Boundary terms in a cluster bound for the t–J model on the honeycomb lattice with second-neighbour bonds at n = 1/2

Spin-½ electrons move on an infinite two-dimensional lattice with sites A and B in each cell, and the operators c are projected so that no site is doubly occupied. Each cell's bonds, with the far end's cell offset in brackets, are of two types:
  α (first neighbours): A–B, B–A(1,0), B–A(0,1), with t = 1, J = 0.5
  β (second neighbours): A–A(1,0), B–B(1,0), A–A(0,1), B–B(0,1), A–A(1,−1), B–B(1,−1), with t = 0.25, J = 0.03
Each site has nine bonds.

  H = Σ_bonds [−t T_ij + J(S_i·S_j − (1/4) n_i n_j)],

with T_ij = Σ_σ (c†_iσ c_jσ + h.c.), n_i = n_i↑ + n_i↓ and S_i the spin at i. There are n = 1/2 electrons per site, or 1 per cell, and e is the ground-state energy per site.

Take the cluster A01 B01 A02 B02 B10 A11 B11, with sites numbered 1 to 7 in that order. Sites are named by position, so B10 is site B of cell (1,0). Which equalities between the means of equivalent operators raise its lower bound on e most, starting from equal weights?

Bounds are rounded outwards (lower ones down, upper ones up). Gaps and percentages come from the printed numbers.

Averaging a ground state over the lattice's symmetries keeps its energy and gives equivalent terms equal means. All sites are equivalent. So if a cluster operator h has the same total coefficient, for each type of term, as one cell of H − μ Σ n_i, then 2e − μ = ⟨h⟩, which is at least the lowest level λ of h over all sectors of particle number and Sᶻ. Each bound has its own best μ, and a cluster's means refer to a mixture of the lowest states of h with the right density. The cluster has the bonds α 12 23 26 34 56 67, β 13 16 24 25 27 36 47 57. Equal weights give
  h = −0.5(T_12 + T_23 + T_26 + T_34 + T_56 + T_67) − 0.1875(T_13 + T_16 + T_24 + T_25 + T_27 + T_36 + T_47 + T_57) + 0.25(S_1·S_2 + S_2·S_3 + S_2·S_6 + S_3·S_4 + S_5·S_6 + S_6·S_7) − 0.0625(n_1 n_2 + n_2 n_3 + n_2 n_6 + n_3 n_4 + n_5 n_6 + n_6 n_7) + 0.0225(S_1·S_3 + S_1·S_6 + S_2·S_4 + S_2·S_5 + S_2·S_7 + S_3·S_6 + S_4·S_7 + S_5·S_7) − (9/1600)(n_1 n_3 + n_1 n_6 + n_2 n_4 + n_2 n_5 + n_2 n_7 + n_3 n_6 + n_4 n_7 + n_5 n_7) − μ[(2/7)(n_1 + n_2 + n_3 + n_4 + n_5 + n_6 + n_7)],
and e ≥ −1.2851 at μ ≈ −0.06. The largest sector has 210 states. Some of the means that should agree are (uncertified)
  T_12 0.644, T_23 0.509, T_26 0.469, T_34 0.779, T_56 0.649, T_67 0.637;
  S_1·S_2 −0.061, S_2·S_3 −0.106, S_2·S_6 −0.082, S_3·S_4 −0.071, S_5·S_6 −0.130, S_6·S_7 −0.135;
  n_1 n_2 0.125, n_2 n_3 0.212, n_2 n_6 0.233, n_3 n_4 0.103, n_5 n_6 0.209, n_6 n_7 0.197;
  T_13 0.519, T_16 0.251, T_24 0.444, T_25 0.306, T_27 0.371, T_36 0.159, T_47 −0.025, T_57 0.604;
  S_1·S_3 −0.121, S_1·S_6 −0.027, S_2·S_4 −0.082, S_2·S_5 −0.025, S_2·S_7 −0.037, S_3·S_6 0.004, S_4·S_7 −0.016, S_5·S_7 −0.153;
  n_1 n_3 0.175, n_1 n_6 0.218, n_2 n_4 0.204, n_2 n_5 0.247, n_2 n_7 0.227, n_3 n_6 0.269, n_4 n_7 0.241, n_5 n_7 0.214;
  n_1 0.426, n_2 0.496, n_3 0.510, n_4 0.478, n_5 0.543, n_6 0.540, n_7 0.507.

Upper bounds come from trial states. Uncorrelated sites, filled at random, have energy −0.0525. A Fermi sea with one fixed spin direction on each site (a net spin of 0.25 per site) gives e ≤ −0.7872. Separate strips holding 13/18 of the bonds, in matrix-product states of bond dimension 120, give e ≤ −0.8884. A gap is the distance from a lower bound to −0.8884, relative to the energy −0.0525 + 0.8884 = 0.8359 gained over the uncorrelated sites.

If operators F and G are equivalent in the lattice, a multiple of F − G may be added to h, and the best one forces ⟨F⟩ = ⟨G⟩. We write S_ij = ½ c†_i σ c_j + h.c. (σ being the Pauli matrices). For the five types of operator whose means disagree most, among simple ones on up to three orbitals, imposing just the most violated relation gives
  T_57 − T_47, with mean 0.629: e ≥ −1.2571;
  T_14 − T_35, with mean 0.576: e ≥ −1.2689;
  n_6 T_57 − n_2 T_36, with mean 0.334: e ≥ −1.2573;
  n_3 T_14 − n_2 T_35, with mean 0.331: e ≥ −1.2703;
  n_6 T_14 − n_7 T_35, with mean 0.318: e ≥ −1.2702.
Each step below makes such trials and keeps the best, reoptimizing all coefficients. An arrow is a translation, and ~ another symmetry.
step | F | G | their sites | ⟨F⟩, ⟨G⟩ before | both after | lower bound | its rise as a share of the starting gap
1 | T_57 | T_47 | B10 B11 ~ B02 B11 | 0.604, −0.025 | 0.343 | −1.2571 | 7.1%
2 | T_34 | T_26 | A02 B02 ~ B01 A11 | 0.735, 0.472 | 0.565 | −1.2446 | 3.2%
3 | n_6 T_13 | n_1 T_36 | A11 A01 A02 ~ A01 A02 A11 | 0.264, 0.099 | 0.173 | −1.2364 | 2.1%
4 | T_47 | T_24 | B02 B11 ~ B01 B02 | 0.435, 0.271 | 0.411 | −1.2321 | 1.1%
5 | n_5 T_37 | n_3 T_15 | B10 A02 B11 ~ A02 A01 B10 | 0.246, −0.002 | 0.158 | −1.2279 | 1.1%
6 | n_6 T_15 | n_7 T_46 | A11 A01 B10 ~ B11 B02 A11 | 0.108, −0.006 | 0.052 | −1.2264 | 0.4%
7 | n_2 T_13 | n_6 T_25 | B01 A01 A02 ~ A11 B01 B10 | 0.200, 0.096 | 0.116 | −1.2239 | 0.6%
8 | S_3·S_56 | S_1·S_34 | A02 B10 A11 ~ A01 A02 B02 | 0.070, −0.136 | −0.005 | −1.2218 | 0.5%
9 | n_5 T_26 | n_3 T_12 | B10 B01 A11 ~ A02 A01 B01 | 0.306, 0.229 | 0.269 | −1.2200 | 0.5%
10 | n_3 T_14 | n_6 T_17 | A02 A01 B02 ~ A11 A01 B11 | 0.005, −0.092 | −0.036 | −1.2190 | 0.3%
11 | n_4 | n_7 | B02 → B11 | 0.557, 0.427 | 0.490 | −1.2170 | 0.5%
12 | T_56 | T_23 | B10 A11 → B01 A02 | 0.606, 0.533 | 0.565 | −1.2153 | 0.4%

At step 2 the largest mismatch, 0.506 between T_14 and T_35, would have gained 0.0047, against 0.0125 for the one kept. Steps 3, 5, 6, 7, 8, 9 and 10 bring in operators that h did not contain. Rounded to three decimals, the final certificate, at μ = 0.048, adds to h
  0.197(T_57 − T_47) + 0.279(T_34 − T_26) + 0.046(n_6 T_13 − n_1 T_36) + 0.192(T_47 − T_24) + 0.002(n_5 T_37 − n_3 T_15) + 0.076(n_6 T_15 − n_7 T_46) + 0.161(n_2 T_13 − n_6 T_25) + 0.077(S_3·S_56 − S_1·S_34) + 0.094(n_5 T_26 − n_3 T_12) + 0.076(n_3 T_14 − n_6 T_17) + 0.059(n_4 − n_7) + 0.093(T_56 − T_23).
With 0, 1, 2, … electrons the lowest levels are about 0.00, −1.58, −2.453, −2.479, −2.479, −2.459, −2.09, −1.17. The proved minimum gives e ≥ [−2.4789 + 0.048]/2 ≥ −1.2155. A separate certificate, not shown, has less rounded coefficients, and its own minimum over all particle numbers gives −1.2153.

Optimizing the weights of H's terms imposes 42 relations and gives −1.2079. Whole families add to that:
family | more relations | lower bound | share of that gap closed
+ T_ij | 4 | −1.2003 | 2.4%
+ S_i·S_j | 4 | −1.2065 | 0.4%
+ n_k n_i n_j | 24 | −1.2069 | 0.3%
+ n_i n_j | 4 | −1.2077 | 0.1%
+ the families on up to two orbitals together | 12 | −1.1992 | 2.7%
The single families' largest mismatches at the optimized weights are T_15 0.322 against T_46 0.133; S_4·S_6 −0.006 against S_1·S_5 −0.055; n_1 n_4 n_6 0.099 against n_1 n_3 n_7 0.090; n_4 n_6 0.240 against n_3 n_7 0.231.
The last row took 1 s from a warm start, and the twelve chosen relations reach 81% of its gain over their starting point.

The gap 0.3108 of the best bound splits among the terms of H by the difference of their uncertified means:
term | coefficient per site | mean in the bound | in the best trial state | part of the gap
T_ij on α bonds | −1.5 | 0.5580 | 0.4463 | 0.168
S_i·S_j on α bonds | 0.75 | −0.0835 | −0.0621 | 0.016
T_ij on β bonds | −0.75 | 0.3400 | 0.1692 | 0.128
Three smaller terms, not listed, make up −0.001.

Result: −1.1992 ≤ e ≤ −0.8884, a gap of 37%. The lower bound comes from adding the families on up to two orbitals together, by a separate certificate that is not shown. The best mean-field energy found, −0.7872, is too high by 0.1012 to 0.4120.